What the relaxed density matrices get wrong

Example 1: Zn(OH)₃⁻ with its Zn–O2, Zn–O4 and Zn–O6 bonds stretched to 2.15 Å (singlet), in the valence orbitals of 6-31G

Zn(OH)₃⁻, trigonal planar at the metal, with its Zn–O2, Zn–O4 and Zn–O6 bonds stretched from 1.83 to 2.15 Å. Its nuclei are fixed at these points, in Å:
Zn 0 −0.041 0
O2 1.075 −0.041 1.862
H3 1.35 0.745 2.339
O4 1.075 −0.041 −1.862
H5 1.35 0.745 −2.339
O6 −2.15 −0.041 0
H7 −2.701 0.745 0
We keep 34 electrons in 24 localized RHF/6-31G valence orbitals, freeze 24 core electrons and leave out everything beyond the span of the intrinsic atomic orbitals (built on a minimal ANO-RCC basis, with the valence p shell on Zn). Filled in Hartree–Fock: 1 = dxy(Zn), 2 = dyz(Zn), 3 = d(Zn), 4 = d′(Zn), 5 = dxz(Zn), 6 = σ(Zn–O2), 7 = σ(Zn–O4), 8 = σ(Zn–O6), 9 = sp(O2), 10 = p(O2), 11 = σ(O2–H3), 12 = sp(O4), 13 = p(O4), 14 = σ(O4–H5), 15 = sp(O6), 16 = pz(O6), 17 = σ(O6–H7). Empty: 18 = py(Zn), 19 = s(Zn), 20 = px(Zn), 21 = pz(Zn), 22 = σ*(O2–H3), 23 = σ*(O4–H5), 24 = σ*(O6–H7).

H is the Hamiltonian in these orbitals, defined by its integrals rounded to doubles, and E₀ is its lowest singlet energy, in this finite basis and not the continuum. Energies are in millihartree, measured from the Hartree–Fock energy, rounded to −2003.77161 hartree. Hartree–Fock means the solution that our iterations reach, which need not be the lowest. Bounds are proved, rounding errors included, and other numbers are only computed. The bounds are rounded outwards, and the windows between them come from the printed numbers. A solve can stop short of its optimum, usually by under 0.1 millihartree, so two solves of the same program can differ slightly.

A lower bound L comes from a semidefinite program that writes H − L as a sum of squares, plus terms that vanish at this electron number and spin. The P, Q and G conditions supply the squares O†O in which O is a sum of terms a_p a_q (P), of terms a†_p a†_q (Q), or of terms a†_p a_q and a constant (G). The T2′ condition supplies (C + u)†(C + u) + (C + v)(C + v)†, whose three-body parts cancel. Here C is a sum of cubic terms a†_p a_q a_r, and u and v are sums of single annihilators. The T1 condition supplies C†C + CC† with C a sum of terms a_p a_q a_r. For a singlet, T1 and T2′ each split by the spin of C, into a doublet and a quartet part. The quartet part of T2′ has no u or v, so it is plain T2. The dual program minimizes the energy over one- and two-electron density matrices that give the vanishing terms a zero mean and no allowed square a negative one. No real state need have these relaxed density matrices. A square's mean is a quadratic form in its coefficients, so each condition says that this form's matrix has no negative eigenvalue. To write it, we normal-order the terms with respect to Hartree–Fock, and count distinct products of spin-orbital operators as orthonormal.

An upper bound comes from a trial state, for which we try two or more choices of orbitals and starting point, suggested by a rough solve with the whole T2′ doublet, and keep the most promising. Apart from the bound, we compute the state's second-order perturbation correction, from a random sample of its terms if there are too many to sum. After the rough solve, each solve starts near the trial state's density matrices or from an earlier solution, so a relaxed value that hardly affects the lower bound can stay too close to the trial state's.

A selected-CI trial state of about 1.8 million determinants in localized orbitals gives E₀ ≤ −124.5, and second-order perturbation theory would lower its energy by 0.07. In the tables of lower bounds, each row adds its own conditions to P, Q and G. T2′ there means its doublet part. Some rows restrict the index triples pqr of C, but not u and v. Occupied means filled in Hartree–Fock. Before the bound comes the lowest eigenvalue of the added matrix at the relaxed density matrices of P, Q and G, in thousandths. A negative eigenvalue is a violation, and any above −0.05 is shown as 0.
conditions | T2′ triples | lowest eigenvalue | E₀ ≥ | window
(a) P, Q and G alone | 0 | – | −151.2 | 26.7
(b) T1 | – | −6.6 | −142.8 | 18.3
(c) T2 quartet | – | −6.2 | −140.3 | 15.8
(d) T2′ with p empty and q and r occupied, or the reverse | 2856 | −8.2 | −143.9 | 19.4
(e) T2′ in full | 13824 | −20.6 | −125.6 | 1.1

To see how each relaxation gets below the truth, we compare its density matrices with the trial state's, which are themselves only approximate. Write H as its Hartree–Fock energy plus the Fock operator and the repulsion, both normal-ordered with respect to Hartree–Fock. The class (pq|rs) holds the repulsion's terms that move one electron from q to p and another from s to r, and their adjoints, where f is a filled spin orbital and e an empty one. These are their means.
part of H | trial state | (a) | (b) | (c) | (d) | (e)
Fock operator | 171.3 | 234.4 | 217.7 | 216.5 | 231.6 | 176.5
(fe|fe), double excitations | −242.7 | −294.0 | −279.1 | −274.1 | −277.5 | −245.2
(fe|ef), exchange between a hole and a particle | 39.4 | 54.5 | 49.0 | 48.2 | 54.1 | 40.0
(ff|ee), attraction between a hole and a particle | −171.8 | −417.3 | −342.0 | −325.1 | −393.6 | −179.0
(ff|ff), scattering of two holes | 58.0 | 162.2 | 126.2 | 118.7 | 150.3 | 60.0
(ee|ee), scattering of two particles | 39.4 | 137.3 | 109.6 | 99.0 | 127.3 | 41.2
(ff|fe), a hole making a particle–hole pair | −21.2 | −30.3 | −25.3 | −26.4 | −40.2 | −22.3
(ee|fe), a particle making a particle–hole pair | 3.2 | 2.2 | 1.1 | 2.9 | 4.2 | 3.1
total, before rounding | −124.5 | −151.2 | −142.7 | −140.3 | −143.8 | −125.5

The Fock operator charges for moving electrons. These are the changes in occupation from Hartree–Fock, in thousandths, for some of the orbitals.
orbital | trial state | (a) | (b) | (c) | (d) | (e)
1 dxy(Zn) | −0.2 | −0.8 | −1.0 | −0.7 | −0.6 | −0.3
3 d(Zn) | −0.4 | −1.2 | −1.5 | −1.0 | −1.0 | −0.5
4 d′(Zn) | −0.3 | −1.1 | −1.2 | −0.8 | −0.8 | −0.4
6 σ(Zn–O2) | −19 | −29 | −24 | −25 | −30 | −20
9 sp(O2) | −7 | −14 | −12 | −12 | −13 | −7
10 p(O2) | −5 | −12 | −12 | −11 | −11 | −6
11 σ(O2–H3) | −25 | −28 | −26 | −27 | −28 | −25
18 py(Zn) | 15 | 37 | 28 | 27 | 32 | 16
19 s(Zn) | 39 | 80 | 61 | 61 | 72 | 41
20 px(Zn) | 18 | 23 | 22 | 22 | 27 | 18
22 σ*(O2–H3) | 27 | 31 | 32 | 32 | 31 | 27

Next we sort the amplitudes ⟨a†_a↑ a†_b↓ a_j↓ a_i↑⟩ of the double excitations by their size in the trial state. The entries are the sums of their squares, in thousandths.
size (leaving out those under 0.0003) | number | trial state | (a) | (b) | (c) | (d) | (e)
over 0.03 | 8 | 33.0 | 38.7 | 36.0 | 35.4 | 38.1 | 33.1
0.01 to 0.03 | 83 | 20.6 | 35.2 | 28.9 | 29.1 | 31.1 | 21.1
0.003 to 0.01 | 311 | 10.1 | 30.7 | 22.5 | 19.4 | 20.9 | 10.7
0.001 to 0.003 | 696 | 1.98 | 10.0 | 7.01 | 5.63 | 5.08 | 2.19
0.0003 to 0.001 | 1970 | 0.64 | 6.3 | 3.9 | 2.9 | 2.1 | 0.76

Last, in each class, some of the single means that P, Q and G get most wrong. Each is of a†_p↑ a†_r↓ a_s↓ a_q↑, normal-ordered and in thousandths, and comes after its coefficient (pq|rs) in H.

Double excitations:
p,q,r,s | (pq|rs) | trial state | (a) | (b) | (c) | (d) | (e)
6,18,7,18: σ(Zn–O2), py(Zn), σ(Zn–O4), py(Zn) | 2 | −3.4 | −16.7 | −10.1 | −9.0 | −7.8 | −3.8
7,19,14,18: σ(Zn–O4), s(Zn), σ(O4–H5), py(Zn) | 7 | −4.7 | −16.0 | −9.0 | −9.6 | −9.8 | −4.9
8,24,8,24: σ(Zn–O6), σ*(O6–H7), σ(Zn–O6), σ*(O6–H7) | 32 | −13.4 | −26.6 | −19.3 | −21.0 | −22.0 | −13.8
15,18,17,19: sp(O6), py(Zn), σ(O6–H7), s(Zn) | 5 | −4.3 | −15.8 | −10.4 | −8.5 | −8.0 | −4.6
16,24,16,24: pz(O6), σ*(O6–H7), pz(O6), σ*(O6–H7) | 24 | −14.3 | −31.4 | −24.4 | −27.8 | −24.9 | −14.9

Exchange between a hole and a particle:
p,q,r,s | (pq|rs) | trial state | (a) | (b) | (c) | (d) | (e)
6,19,20,10: σ(Zn–O2), s(Zn), px(Zn), p(O2) | 18 | 2.0 | 4.0 | 3.1 | 3.0 | 3.8 | 2.1
8,19,21,16: σ(Zn–O6), s(Zn), pz(Zn), pz(O6) | 21 | 2.3 | 4.6 | 3.6 | 3.5 | 4.4 | 2.4
15,18,21,16: sp(O6), py(Zn), pz(Zn), pz(O6) | −11 | −1.6 | −3.4 | −2.7 | −2.7 | −3.4 | −1.7
16,21,18,17: pz(O6), pz(Zn), py(Zn), σ(O6–H7) | 4 | 0.5 | 2.4 | 1.3 | 1.3 | 1.8 | 0.5

Attraction between a hole and a particle:
p,q,r,s | (pq|rs) | trial state | (a) | (b) | (c) | (d) | (e)
7,7,24,24: σ(Zn–O4), σ(Zn–O4), σ*(O6–H7), σ*(O6–H7) | 142 | −0.1 | −4.3 | −3.7 | −2.7 | −3.5 | −0.2
17,17,19,19: σ(O6–H7), σ(O6–H7), s(Zn), s(Zn) | 229 | −0.9 | −6.1 | −4.8 | −4.9 | −6.0 | −1.0

Scattering of two holes:
p,q,r,s | (pq|rs) | trial state | (a) | (b) | (c) | (d) | (e)
6,6,8,8: σ(Zn–O2), σ(Zn–O2), σ(Zn–O6), σ(Zn–O6) | 181 | 0.1 | 2.7 | 1.8 | 1.7 | 3.1 | 0.2
6,6,17,17: σ(Zn–O2), σ(Zn–O2), σ(O6–H7), σ(O6–H7) | 146 | 0.1 | 2.9 | 3.0 | 2.2 | 2.3 | 0.2
7,7,7,7: σ(Zn–O4), σ(Zn–O4), σ(Zn–O4), σ(Zn–O4) | 791 | 4.9 | 8.0 | 6.4 | 6.3 | 8.0 | 4.9
11,11,16,16: σ(O2–H3), σ(O2–H3), pz(O6), pz(O6) | 132 | 0.0 | 2.0 | 0.5 | 1.3 | 1.9 | 0.0

Scattering of two particles:
p,q,r,s | (pq|rs) | trial state | (a) | (b) | (c) | (d) | (e)
19,19,19,19: s(Zn), s(Zn), s(Zn), s(Zn) | 316 | 6.7 | 13.5 | 12.9 | 16.8 | 14.6 | 7.4
19,19,24,24: s(Zn), s(Zn), σ*(O6–H7), σ*(O6–H7) | 219 | 0.9 | 9.8 | 7.0 | 6.3 | 9.0 | 1.1

A hole making a particle–hole pair:
p,q,r,s | (pq|rs) | trial state | (a) | (b) | (c) | (d) | (e)
6,11,18,9: σ(Zn–O2), σ(O2–H3), py(Zn), sp(O2) | −1 | 0.2 | 0.9 | 0.5 | 0.3 | 1.2 | 0.2
7,7,8,20: σ(Zn–O4), σ(Zn–O4), σ(Zn–O6), px(Zn) | −8 | 0.0 | −0.7 | −0.5 | −0.4 | −1.1 | 0.0
8,15,19,17: σ(Zn–O6), sp(O6), s(Zn), σ(O6–H7) | 3 | 0.2 | 1.1 | 0.5 | 0.4 | 1.1 | 0.2
15,15,17,19: sp(O6), sp(O6), σ(O6–H7), s(Zn) | 37 | −0.1 | −0.9 | −0.4 | −0.3 | −0.7 | −0.2

A particle making a particle–hole pair:
p,q,r,s | (pq|rs) | trial state | (a) | (b) | (c) | (d) | (e)
7,18,19,18: σ(Zn–O4), py(Zn), s(Zn), py(Zn) | 11 | −0.5 | −3.9 | −1.8 | −1.9 | −3.1 | −0.7
8,21,19,21: σ(Zn–O6), pz(Zn), s(Zn), pz(Zn) | 12 | −0.2 | −2.3 | −0.9 | −0.8 | −3.6 | −0.2
9,19,19,22: sp(O2), s(Zn), s(Zn), σ*(O2–H3) | 0 | 0.0 | 1.8 | 0.3 | 0.3 | 0.5 | 0.0
17,21,19,21: σ(O6–H7), pz(Zn), s(Zn), pz(Zn) | −4 | 0.1 | 1.7 | 0.3 | 0.4 | 1.5 | 0.1

With P, Q and G alone, 12 of the 24 errors here that have a nonzero coefficient lower the energy. Over whole classes, that relaxation's errors are 63.1 in the Fock operator, −51.3 in the double excitations, 15.1 in the exchange, −245.5 + 104.2 + 97.9 = −43.4 in the attraction and scattering together, and −9.1 − 1.0 = −10.1 in the last two classes.

Example 2: dimethylamine with its N–C3 bond stretched to 2.90 Å, in the valence orbitals of 6-31G

The definitions and methods carry over from above, with every symbol now referring to this example.

Dimethylamine (C₂H₇N, SMILES CNC, with its heavy atoms numbered from the left), with its N–C3 bond stretched from 1.45 to 2.90 Å. Its nuclei are fixed at these points, in Å:
C1 0.019 0.082 −1.622
N 0.187 −0.801 −0.487
C3 −0.094 0.577 2.049
H4 0.114 −0.496 −2.54
H5 −0.95 0.606 −1.632
H6 0.811 0.831 −1.599
H7 −0.494 −1.554 −0.54
H8 0.699 1.322 2.129
H9 −1.061 1.091 2.166
H10 0.022 −0.141 2.859
We keep 20 electrons in 19 localized RHF/6-31G valence orbitals, freeze 6 core electrons and leave out everything beyond the span of the intrinsic atomic orbitals (built on a minimal ANO-RCC basis). Filled in Hartree–Fock: 1 = σ(C1–N), 2 = σ(C1–H4), 3 = σ(C1–H5), 4 = σ(C1–H6), 5 = sp(N), 6 = σ(N–C3), 7 = σ(N–H7), 8 = σ(C3–H8), 9 = σ(C3–H9), 10 = σ(C3–H10). Empty: 11 = σ*(C1–N), 12 = σ*(C1–H4), 13 = σ*(C1–H5), 14 = σ*(C1–H6), 15 = σ*(N–C3), 16 = σ*(N–H7), 17 = σ*(C3–H8), 18 = σ*(C3–H9), 19 = σ*(C3–H10).

Energies are in millihartree, measured from the Hartree–Fock energy, rounded to −133.95116 hartree.

We use the doublet part of T2′, in which C has spin ½ and is a sum of terms E_pq a_r, where E_pq = a†_p↑ a_q↑ + a†_p↓ a_q↓.

A selected-CI trial state of about 2 million determinants in localized orbitals gives E₀ ≤ −289.6, and second-order perturbation theory would lower its energy by 0.10.
conditions | T2′ triples | lowest eigenvalue | E₀ ≥ | window
(a) P, Q and G alone | 0 | – | −358.2 | 68.6
(b) T2′ with p occupied | 3610 | −28.2 | −317.1 | 27.5
(c) T2′ in full | 6859 | −38.2 | −291.5 | 1.9

part of H | trial state | (a) | (b) | (c)
Fock operator | 418.7 | 518.1 | 472.3 | 424.8
(fe|fe), double excitations | −501.5 | −624.3 | −541.2 | −504.6
(fe|ef), exchange between a hole and a particle | 149.6 | 184.1 | 164.6 | 149.7
(ff|ee), attraction between a hole and a particle | −725.7 | −1224.1 | −896.5 | −728.0
(ff|ff), scattering of two holes | 191.8 | 414.7 | 260.6 | 191.4
(ee|ee), scattering of two particles | 202.4 | 414.0 | 271.9 | 201.7
(ff|fe), a hole making a particle–hole pair | −7.4 | −14.0 | −10.4 | −7.6
(ee|fe), a particle making a particle–hole pair | −17.6 | −26.5 | −38.4 | −18.9
total, before rounding | −289.7 | −358.0 | −317.1 | −291.5

These are the changes in occupation from Hartree–Fock, in thousandths, for some of the orbitals.
orbital | trial state | (a) | (b) | (c)
1 σ(C1–N) | −28 | −40 | −38 | −29
2 σ(C1–H4) | −28 | −39 | −36 | −29
4 σ(C1–H6) | −23 | −32 | −30 | −24
5 sp(N) | −41 | −66 | −54 | −42
6 σ(N–C3) | −475 | −458 | −462 | −473
7 σ(N–H7) | −26 | −34 | −33 | −27
8 σ(C3–H8) | −24 | −32 | −32 | −24
11 σ*(C1–N) | 31 | 42 | 35 | 32
12 σ*(C1–H4) | 25 | 35 | 28 | 25
14 σ*(C1–H6) | 23 | 32 | 25 | 24
15 σ*(N–C3) | 511 | 526 | 554 | 510
16 σ*(N–H7) | 28 | 35 | 30 | 28
18 σ*(C3–H9) | 27 | 35 | 30 | 27

Next we sort the amplitudes ⟨a†_a↑ a†_b↓ a_j↓ a_i↑⟩ of the double excitations by their size in the trial state.
size (leaving out those under 0.0003) | number | trial state | (a) | (b) | (c)
over 0.03 | 15 | 228 | 245 | 216 | 226
0.01 to 0.03 | 91 | 28.1 | 45.2 | 33.1 | 28.7
0.003 to 0.01 | 300 | 8.37 | 55.8 | 18.7 | 8.85
0.001 to 0.003 | 656 | 1.97 | 22.6 | 4.99 | 2.14
0.0003 to 0.001 | 1002 | 0.35 | 7.8 | 1.2 | 0.39

Last, in each class, some of the single means that P, Q and G get most wrong.

Double excitations:
p,q,r,s | (pq|rs) | trial state | (a) | (b) | (c)
1,14,2,13: σ(C1–N), σ*(C1–H6), σ(C1–H4), σ*(C1–H5) | −9 | 4.2 | 29.9 | 8.3 | 4.4
1,14,3,12: σ(C1–N), σ*(C1–H6), σ(C1–H5), σ*(C1–H4) | −9 | 4.3 | 30.6 | 8.4 | 4.5
1,13,4,12: σ(C1–N), σ*(C1–H5), σ(C1–H6), σ*(C1–H4) | −9 | 4.3 | 29.4 | 8.5 | 4.6
2,12,2,12: σ(C1–H4), σ*(C1–H4), σ(C1–H4), σ*(C1–H4) | 155 | −88.1 | −109.1 | −93.6 | −88.3
2,14,3,11: σ(C1–H4), σ*(C1–H6), σ(C1–H5), σ*(C1–N) | −11 | 5.5 | 32.0 | 9.8 | 5.7
2,13,4,11: σ(C1–H4), σ*(C1–H5), σ(C1–H6), σ*(C1–N) | −11 | 5.5 | 29.2 | 9.5 | 5.8
3,13,3,13: σ(C1–H5), σ*(C1–H5), σ(C1–H5), σ*(C1–H5) | 157 | −90.7 | −110.9 | −96.5 | −91.0
3,12,4,11: σ(C1–H5), σ*(C1–H4), σ(C1–H6), σ*(C1–N) | −11 | 5.5 | 30.0 | 9.9 | 5.8
5,11,5,16: sp(N), σ*(C1–N), sp(N), σ*(N–H7) | 21 | −11.9 | −34.4 | −18.8 | −12.4

Exchange between a hole and a particle:
p,q,r,s | (pq|rs) | trial state | (a) | (b) | (c)
2,13,15,6: σ(C1–H4), σ*(C1–H5), σ*(N–C3), σ(N–C3) | −2 | −1.4 | −5.5 | −1.3 | −1.4
5,13,15,6: sp(N), σ*(C1–H5), σ*(N–C3), σ(N–C3) | 13 | 1.0 | 4.1 | 1.7 | 1.0
5,15,15,5: sp(N), σ*(N–C3), σ*(N–C3), sp(N) | 35 | 8.1 | 11.5 | 11.1 | 8.1
5,18,15,6: sp(N), σ*(C3–H9), σ*(N–C3), σ(N–C3) | 4 | 0.6 | 3.9 | 1.0 | 0.6

Attraction between a hole and a particle:
p,q,r,s | (pq|rs) | trial state | (a) | (b) | (c)
1,6,15,11: σ(C1–N), σ(N–C3), σ*(N–C3), σ*(C1–N) | −16 | 12.4 | 22.7 | 13.8 | 12.7
3,3,11,11: σ(C1–H5), σ(C1–H5), σ*(C1–N), σ*(C1–N) | 422 | −0.9 | −8.2 | −2.8 | −0.9
5,5,15,15: sp(N), sp(N), σ*(N–C3), σ*(N–C3) | 407 | −9.7 | −17.1 | −13.3 | −9.9

Scattering of two holes:
p,q,r,s | (pq|rs) | trial state | (a) | (b) | (c)
1,6,7,6: σ(C1–N), σ(N–C3), σ(N–H7), σ(N–C3) | 12 | 0.9 | 9.5 | 1.9 | 1.0
6,6,6,6: σ(N–C3), σ(N–C3), σ(N–C3), σ(N–C3) | 410 | 216.7 | 206.8 | 204.6 | 214.0

Scattering of two particles:
p,q,r,s | (pq|rs) | trial state | (a) | (b) | (c)
14,14,15,15: σ*(C1–H6), σ*(C1–H6), σ*(N–C3), σ*(N–C3) | 211 | 3.1 | 11.3 | 7.7 | 3.2
15,15,15,15: σ*(N–C3), σ*(N–C3), σ*(N–C3), σ*(N–C3) | 459 | 231.2 | 221.0 | 226.4 | 228.8

A hole making a particle–hole pair:
p,q,r,s | (pq|rs) | trial state | (a) | (b) | (c)
2,6,15,6: σ(C1–H4), σ(N–C3), σ*(N–C3), σ(N–C3) | −23 | 2.4 | −3.3 | 0.5 | 1.9
4,16,6,6: σ(C1–H6), σ*(N–H7), σ(N–C3), σ(N–C3) | −6 | 0.4 | 9.2 | 1.0 | 0.5
5,6,15,6: sp(N), σ(N–C3), σ*(N–C3), σ(N–C3) | −1 | 42.3 | 35.2 | 35.6 | 41.3
6,6,6,15: σ(N–C3), σ(N–C3), σ(N–C3), σ*(N–C3) | 41 | −21.7 | −14.3 | −18.0 | −21.9

A particle making a particle–hole pair:
p,q,r,s | (pq|rs) | trial state | (a) | (b) | (c)
4,16,15,15: σ(C1–H6), σ*(N–H7), σ*(N–C3), σ*(N–C3) | −5 | −0.4 | −9.2 | −0.9 | −0.5
8,18,15,19: σ(C3–H8), σ*(C3–H9), σ*(N–C3), σ*(C3–H10) | 9 | −1.5 | −10.7 | −9.9 | −1.6
9,17,15,19: σ(C3–H9), σ*(C3–H8), σ*(N–C3), σ*(C3–H10) | 9 | −1.5 | −10.5 | −9.9 | −1.6
10,18,15,17: σ(C3–H10), σ*(C3–H9), σ*(N–C3), σ*(C3–H8) | 9 | −1.5 | −10.7 | −9.9 | −1.6

With P, Q and G alone, 18 of the 28 errors here that have a nonzero coefficient lower the energy. Over whole classes, that relaxation's errors are 99.4 in the Fock operator, −122.8 in the double excitations, 34.5 in the exchange, −498.4 + 222.9 + 211.6 = −63.9 in the attraction and scattering together, and −6.6 − 8.9 = −15.5 in the last two classes.

Example 3: the molecule C₃H₅NS (SMILES C=C1SN1C) with its H6–C1–C2–S dihedral at 180°, in the valence orbitals of 6-31G

The definitions and methods carry over from above, with every symbol now referring to this example.

The molecule C₃H₅NS (SMILES C=C1SN1C, with its heavy atoms numbered from the left), with its H6–C1–C2–S dihedral at 180°. Its nuclei are fixed at these points, in Å:
C1 −0.084 0.936 1.807
C2 0.091 0.247 0.71
S −0.068 −1.314 −0.025
N 0.537 0.276 −0.59
C5 −0.212 0.995 −1.592
H6 0.168 1.982 1.841
H7 −0.454 0.478 2.705
H8 0.114 2.036 −1.554
H9 −1.296 0.955 −1.44
H10 0.034 0.579 −2.568
We keep 28 electrons in 25 localized RHF/6-31G valence orbitals, freeze 18 core electrons and leave out everything beyond the span of the intrinsic atomic orbitals (built on a minimal ANO-RCC basis). Filled in Hartree–Fock: 1 = σ(C1–C2), 2 = π(C1–C2), 3 = σ(C1–H6), 4 = σ(C1–H7), 5 = σ(C2–S), 6 = σ(C2–N), 7 = s(S), 8 = p(S), 9 = σ(S–N), 10 = sp(N), 11 = σ(N–C5), 12 = σ(C5–H8), 13 = σ(C5–H9), 14 = σ(C5–H10). Empty: 15 = σ*(C1–C2), 16 = π*(C1–C2), 17 = σ*(C1–H6), 18 = σ*(C1–H7), 19 = σ*(C2–S), 20 = σ*(C2–N), 21 = σ*(S–N), 22 = σ*(N–C5), 23 = σ*(C5–H8), 24 = σ*(C5–H9), 25 = σ*(C5–H10).

Energies are in millihartree, measured from the Hartree–Fock energy, rounded to −568.24220 hartree.

The T1 condition supplies C†C + CC† with C a sum of terms a_p a_q a_r. For a singlet, T1 and T2′ each split by the spin of C, into a doublet and a quartet part. The quartet part of T2′ has no u or v, so it is plain T2.

A selected-CI trial state of about 2 million determinants in localized orbitals gives E₀ ≤ −299.9, and second-order perturbation theory would lower its energy by 1.2. In the tables of lower bounds, each row adds its own conditions to P, Q and G. T2′ there means its doublet part.
conditions | T2′ triples | lowest eigenvalue | E₀ ≥ | window
(a) P, Q and G alone | 0 | – | −408.7 | 108.8
(b) T1 | – | −13.5 | −359.7 | 59.8
(c) T2 quartet | – | −13.1 | −361.4 | 61.5
(d) T2′ with p occupied | 8750 | −35.3 | −334.0 | 34.1
(e) T2′ with at least one index occupied | 14294 | −43.8 | −307.0 | 7.1
(f) T2′ in full | 15625 | −51.5 | −304.7 | 4.8

part of H | trial state | (a) | (b) | (c) | (d) | (e) | (f)
Fock operator | 388.8 | 560.6 | 501.7 | 518.0 | 479.1 | 417.0 | 409.0
(fe|fe), double excitations | −582.2 | −804.7 | −706.8 | −708.9 | −649.8 | −599.9 | −594.9
(fe|ef), exchange between a hole and a particle | 107.8 | 178.6 | 147.9 | 147.7 | 135.0 | 113.9 | 111.4
(ff|ee), attraction between a hole and a particle | −434.3 | −1383.4 | −1055.9 | −1056.9 | −682.6 | −480.1 | −459.8
(ff|ff), scattering of two holes | 117.1 | 535.6 | 381.6 | 378.6 | 209.8 | 131.7 | 123.4
(ee|ee), scattering of two particles | 114.6 | 532.3 | 397.1 | 383.7 | 213.1 | 126.8 | 121.0
(ff|fe), a hole making a particle–hole pair | −5.4 | −11.8 | −2.7 | −6.3 | −6.7 | −7.2 | −6.5
(ee|fe), a particle making a particle–hole pair | −6.4 | −15.8 | −22.7 | −17.1 | −31.8 | −9.1 | −8.3
total, before rounding | −300.0 | −408.6 | −359.8 | −361.3 | −333.9 | −307.0 | −304.7
A total can fall slightly below its proved lower bound, as the relaxed density matrices aren't fully converged.

These are the changes in occupation from Hartree–Fock, in thousandths, for some of the orbitals.
orbital | trial state | (a) | (b) | (c) | (d) | (e) | (f)
1 σ(C1–C2) | −20 | −28 | −26 | −27 | −26 | −21 | −21
2 π(C1–C2) | −70 | −92 | −86 | −90 | −84 | −74 | −73
3 σ(C1–H6) | −22 | −31 | −29 | −30 | −29 | −24 | −23
5 σ(C2–S) | −35 | −49 | −46 | −46 | −44 | −38 | −37
6 σ(C2–N) | −27 | −39 | −35 | −37 | −36 | −30 | −29
7 s(S) | −9 | −14 | −14 | −13 | −12 | −10 | −10
8 p(S) | −6 | −18 | −18 | −16 | −12 | −9 | −8
9 σ(S–N) | −54 | −67 | −64 | −65 | −63 | −57 | −56
10 sp(N) | −15 | −43 | −34 | −37 | −29 | −20 | −18
11 σ(N–C5) | −26 | −37 | −32 | −34 | −34 | −27 | −27
15 σ*(C1–C2) | 19 | 29 | 25 | 25 | 21 | 21 | 20
16 π*(C1–C2) | 82 | 102 | 97 | 104 | 106 | 88 | 86
17 σ*(C1–H6) | 21 | 31 | 27 | 28 | 24 | 22 | 22
19 σ*(C2–S) | 42 | 65 | 62 | 63 | 62 | 47 | 46
20 σ*(C2–N) | 30 | 42 | 42 | 41 | 35 | 33 | 32
21 σ*(S–N) | 63 | 106 | 94 | 97 | 107 | 69 | 67
22 σ*(N–C5) | 28 | 42 | 41 | 41 | 34 | 31 | 30
23 σ*(C5–H8) | 22 | 32 | 28 | 29 | 24 | 24 | 23

Next we sort the amplitudes ⟨a†_a↑ a†_b↓ a_j↓ a_i↑⟩ of the double excitations by their size in the trial state.
size (leaving out those under 0.0003) | number | trial state | (a) | (b) | (c) | (d) | (e) | (f)
over 0.03 | 18 | 110 | 151 | 130 | 128 | 120 | 112 | 112
0.01 to 0.03 | 109 | 30.5 | 60.3 | 51.3 | 52.6 | 38.3 | 33.1 | 32.3
0.003 to 0.01 | 577 | 16.3 | 92.6 | 42.7 | 43.3 | 30.1 | 18.9 | 18.1
0.001 to 0.003 | 1393 | 4.37 | 39.4 | 18.4 | 18.0 | 8.65 | 5.53 | 5.23
0.0003 to 0.001 | 3397 | 1.15 | 27.5 | 11.1 | 10.2 | 3.28 | 1.69 | 1.56

Last, in each class, some of the single means that P, Q and G get most wrong.

Double excitations:
p,q,r,s | (pq|rs) | trial state | (a) | (b) | (c) | (d) | (e) | (f)
1,17,1,18: σ(C1–C2), σ*(C1–H6), σ(C1–C2), σ*(C1–H7) | −15 | 5.1 | 28.9 | 11.7 | 14.4 | 10.0 | 5.8 | 5.7
3,16,4,16: σ(C1–H6), π*(C1–C2), σ(C1–H7), π*(C1–C2) | 13 | −6.6 | −31.8 | −17.3 | −18.5 | −9.0 | −7.3 | −7.1
11,24,12,25: σ(N–C5), σ*(C5–H9), σ(C5–H8), σ*(C5–H10) | −9 | 3.8 | 28.9 | 11.1 | 11.7 | 6.3 | 4.2 | 4.1
11,25,13,23: σ(N–C5), σ*(C5–H10), σ(C5–H9), σ*(C5–H8) | −9 | 3.9 | 29.4 | 11.4 | 12.2 | 6.4 | 4.3 | 4.2
11,24,14,23: σ(N–C5), σ*(C5–H9), σ(C5–H10), σ*(C5–H8) | −9 | 3.8 | 28.5 | 11.2 | 11.5 | 6.3 | 4.2 | 4.2
12,22,14,24: σ(C5–H8), σ*(N–C5), σ(C5–H10), σ*(C5–H9) | 11 | −5.5 | −30.0 | −13.4 | −14.7 | −8.4 | −6.0 | −5.9
13,22,14,23: σ(C5–H9), σ*(N–C5), σ(C5–H10), σ*(C5–H8) | 11 | −5.6 | −30.6 | −14.0 | −15.4 | −8.9 | −6.2 | −6.1

Exchange between a hole and a particle:
p,q,r,s | (pq|rs) | trial state | (a) | (b) | (c) | (d) | (e) | (f)
2,16,19,3: π(C1–C2), π*(C1–C2), σ*(C2–S), σ(C1–H6) | 20 | 2.5 | 5.3 | 3.7 | 4.3 | 4.1 | 2.7 | 2.6
2,21,21,2: π(C1–C2), σ*(S–N), σ*(S–N), π(C1–C2) | 0 | 0.0 | 7.6 | 1.6 | 1.8 | 1.2 | 0.2 | 0.2
10,16,16,10: sp(N), π*(C1–C2), π*(C1–C2), sp(N) | 23 | 2.5 | 5.9 | 4.5 | 4.7 | 4.6 | 3.1 | 3.0

Attraction between a hole and a particle:
p,q,r,s | (pq|rs) | trial state | (a) | (b) | (c) | (d) | (e) | (f)
5,5,21,21: σ(C2–S), σ(C2–S), σ*(S–N), σ*(S–N) | 364 | −2.4 | −11.5 | −8.7 | −8.5 | −6.4 | −2.9 | −2.7
6,6,21,21: σ(C2–N), σ(C2–N), σ*(S–N), σ*(S–N) | 439 | −2.1 | −10.9 | −7.9 | −7.5 | −5.5 | −2.5 | −2.3
10,10,21,21: sp(N), sp(N), σ*(S–N), σ*(S–N) | 463 | −2.2 | −13.8 | −10.0 | −10.2 | −7.7 | −3.0 | −2.8

Scattering of two holes:
p,q,r,s | (pq|rs) | trial state | (a) | (b) | (c) | (d) | (e) | (f)
1,1,1,1: σ(C1–C2), σ(C1–C2), σ(C1–C2), σ(C1–C2) | 755 | 3.3 | 10.1 | 6.8 | 5.9 | 4.8 | 3.5 | 3.4
2,2,10,10: π(C1–C2), π(C1–C2), sp(N), sp(N) | 244 | 0.6 | 8.5 | 6.3 | 6.1 | 2.7 | 1.2 | 0.8
10,10,10,10: sp(N), sp(N), sp(N), sp(N) | 750 | 2.1 | 9.2 | 5.9 | 6.6 | 4.9 | 2.7 | 2.4

Scattering of two particles:
p,q,r,s | (pq|rs) | trial state | (a) | (b) | (c) | (d) | (e) | (f)
16,16,21,21: π*(C1–C2), π*(C1–C2), σ*(S–N), σ*(S–N) | 260 | 2.3 | 16.0 | 14.9 | 16.9 | 9.5 | 5.0 | 3.0
19,19,21,21: σ*(C2–S), σ*(C2–S), σ*(S–N), σ*(S–N) | 355 | 3.0 | 14.6 | 13.7 | 12.8 | 7.5 | 3.2 | 3.5

A hole making a particle–hole pair:
p,q,r,s | (pq|rs) | trial state | (a) | (b) | (c) | (d) | (e) | (f)
2,10,2,16: π(C1–C2), sp(N), π(C1–C2), π*(C1–C2) | −22 | −2.6 | −4.8 | −4.4 | −4.3 | −3.4 | −2.7 | −2.8
10,10,10,16: sp(N), sp(N), sp(N), π*(C1–C2) | 89 | −0.7 | −2.8 | −1.7 | −2.3 | −1.6 | −1.0 | −0.9

A particle making a particle–hole pair:
p,q,r,s | (pq|rs) | trial state | (a) | (b) | (c) | (d) | (e) | (f)
2,21,16,19: π(C1–C2), σ*(S–N), π*(C1–C2), σ*(C2–S) | 0 | 0.0 | 2.5 | 0.0 | 0.1 | 1.2 | 0.0 | 0.0
2,25,21,19: π(C1–C2), σ*(C5–H10), σ*(S–N), σ*(C2–S) | 0 | 0.0 | 2.5 | 1.2 | 0.4 | 0.0 | 0.0 | 0.0
9,19,21,19: σ(S–N), σ*(C2–S), σ*(S–N), σ*(C2–S) | 5 | −0.1 | −2.4 | −0.5 | −2.0 | −2.9 | −0.3 | −0.1
10,22,21,20: sp(N), σ*(N–C5), σ*(S–N), σ*(C2–N) | −10 | 0.1 | 3.3 | 1.0 | 1.6 | 2.3 | 0.3 | 0.2

With P, Q and G alone, 13 of the 21 errors here that have a nonzero coefficient lower the energy. Over whole classes, that relaxation's errors are 171.8 in the Fock operator, −222.5 in the double excitations, 70.8 in the exchange, −949.1 + 418.5 + 417.7 = −112.9 in the attraction and scattering together, and −6.4 − 9.4 = −15.8 in the last two classes.